Is there a gap in a qubit chain with the move 0011 ↔ 0110?

Each site of an infinite chain has the states |0⟩, |1⟩, and H = Σhᵢ, where hᵢ acts on 4 consecutive sites as P₁ + P₂, with orthogonal projectors on
P₁: 2|0011⟩ − |0110⟩
P₂: the span of |0010⟩, |0101⟩, |1100⟩
Bound Δ, the infimum of the positive spectrum over all finite defects and domain walls between zero-energy states.

All bounds are rounded outwards (lower ones down, upper ones up). The percentage width comes from the printed bounds, as does the percentage after “at least”, which is rounded down.

The moves conserve the count N(1). Up to period 3, the repeating patterns on which no term acts are 0 and 1.

Upper bounds. H maps a finite defect in such patterns only to other shapes and positions of it, and any positive level among these is at least Δ (z is the Bloch phase per step, tried at ±1). A search of hundreds of defects for low levels gave these examples:
- …000 11 000… only hops, in steps of 1. On it 5H = 10 − 2z − 2z⁻¹. At z = 1 this is 6/5.
- …111 000… cannot move. On it H = 1.
- …111 00 111… and …111 0110 111… form a closed class, which stays in place. On it 5H = [[9,−2], [−2,1]]. Here the lowest level is (5 − 2√5)/5 ≤ 0.105573.

On 5 sites, h₁+h₂ splits the strings on which it acts into connected classes:
00010 (and 8 more with this spectrum): 1
00011 00110 01100: [[4,−2,0], [−2,5,−2], [0,−2,6]]/5, eigenvalues 2/5, 1, 8/5
00101: 2
00111 01101 (and 1 more with this spectrum): [[4,−2], [−2,1]]/5, eigenvalues 0, 1

On 7 sites, h₁+h₂+h₃+h₄ has these lowest classes:
0000011 0000110 0001100 0011000 0110000: [[4,−2,0,0,0], [−2,5,−2,0,0], [0,−2,10,−2,0], [0,0,−2,10,−2], [0,0,0,−2,6]]/5, characteristic polynomial (x − 1)(5x − 6)(125x³ − 600x² + 820x − 256), eigenvalues 0.442, 1, 6/5, 1.84, …
0000111 0001101 0011001 0110001 (and 1 more with this spectrum): [[4,−2,0,0], [−2,5,−2,0], [0,−2,10,−2], [0,0,−2,6]]/5, characteristic polynomial (x − 1)(25x³ − 100x² + 112x − 32), eigenvalues 0.439, 1, 1.28, 2.28
0001110 0011010 0110010 (and 1 more with this spectrum): [[4,−2,0], [−2,5,−2], [0,−2,11]]/5, characteristic polynomial 25x³ − 100x² + 111x − 32, eigenvalues 0.451, 1.22, 2.33
0001111 0011011 0011110 0110011 0110110: [[4,−2,0,0,0], [−2,5,0,−2,0], [0,0,4,0,−2], [0,−2,0,10,−2], [0,0,−2,−2,2]]/5, characteristic polynomial (x − 1)(625x⁴ − 2500x³ + 2900x² − 1000x + 64), eigenvalues 0.0823, 0.453, 1, 1.23, …
0011100 0110100 (and 2 more with this spectrum): [[9,−2], [−2,1]]/5, characteristic polynomial 5x² − 10x + 1, eigenvalues (5 − 2√5)/5, (5 + 2√5)/5
1000111 1001101 1011001: [[4,−2,0], [−2,5,−2], [0,−2,6]]/5, eigenvalues 2/5, 1, 8/5

Lower bounds. Let εₘ be the least nonzero level of m consecutive terms with open ends. Terms more than 3 apart commute, so their products are ≥ 0, and ‖h‖ ≤ 1. Squaring the block and adding its translates, as Knabe did, then gives Δ ≥ (mεₘ − 3²)/(m − 3), which no length below makes positive. More flexibly, a semidefinite program makes Σᵢⱼhᵢhⱼ/(m − |i − j|) − γΣhᵢ/m + Y⊗1 − 1⊗Y ≥ 0 on the block, where Y acts on the excited states of m − 1 terms, within each class of strings that they connect. Over all translates Y cancels and only distant products are missing, so H² ≥ γH and Δ ≥ γ.
m | largest matrix | εₘ ≥ | in the class of | unknowns in Y | γ | seconds
4 | 5 | 0.0822 | 0001111 | 55 | fails (≈ −0.79) | 0.07
5 | 9 | 0.0822 | 00011111 | 149 | fails (≈ −0.79) | 0.1
6 | 14 | 0.0822 | 000111110 | 375 | 0.105572 | 1
7 | 20 | 0.0822 | 0001111111 | – | not run | 0.2
8 | 28 | 0.0822 | 00011111110 | – | not run | 0.4
9 | 48 | 0.0822 | 000111111101 | – | not run | 0.6

What mattered at m = 6. Each version of that inequality is limited by a worst block state (uncertified), whose products at distance 0, 1, … add up to about the best γ, in units of its energy. With Y = 0 it has 25, 25, ≈0, 25, 25, ≈0% of its energy on successive terms (averaged over degenerate states), whereas Y forces equal shares.
version | % of its energy in the leading parts of h | products by distance | γ
Y = 0 | P₁: 50, P₂: 50 | 1.000, ≈0, ≈0, −1.789, ≈0, ≈0 | none
no products beyond distance 3 | P₁: 50, P₂: 50 | 1.000, ≈0, −0.633, −0.633 | none
full | P₁: 50, P₂: 50 | 1.000, ≈0, −0.894, ≈0, ≈0, ≈0 | 0.105572

So 0.105572 ≤ Δ ≤ 0.105573, a width of under 0.001% of the upper bound. The level ε₉ ≤ 0.0823, with 1, 31, 20, 29, 19, ≈0, ≈0, ≈0, ≈0% of its energy on successive terms (averaged over its degenerate states), lies at least 22% below Δ: the ends put it inside the bulk gap.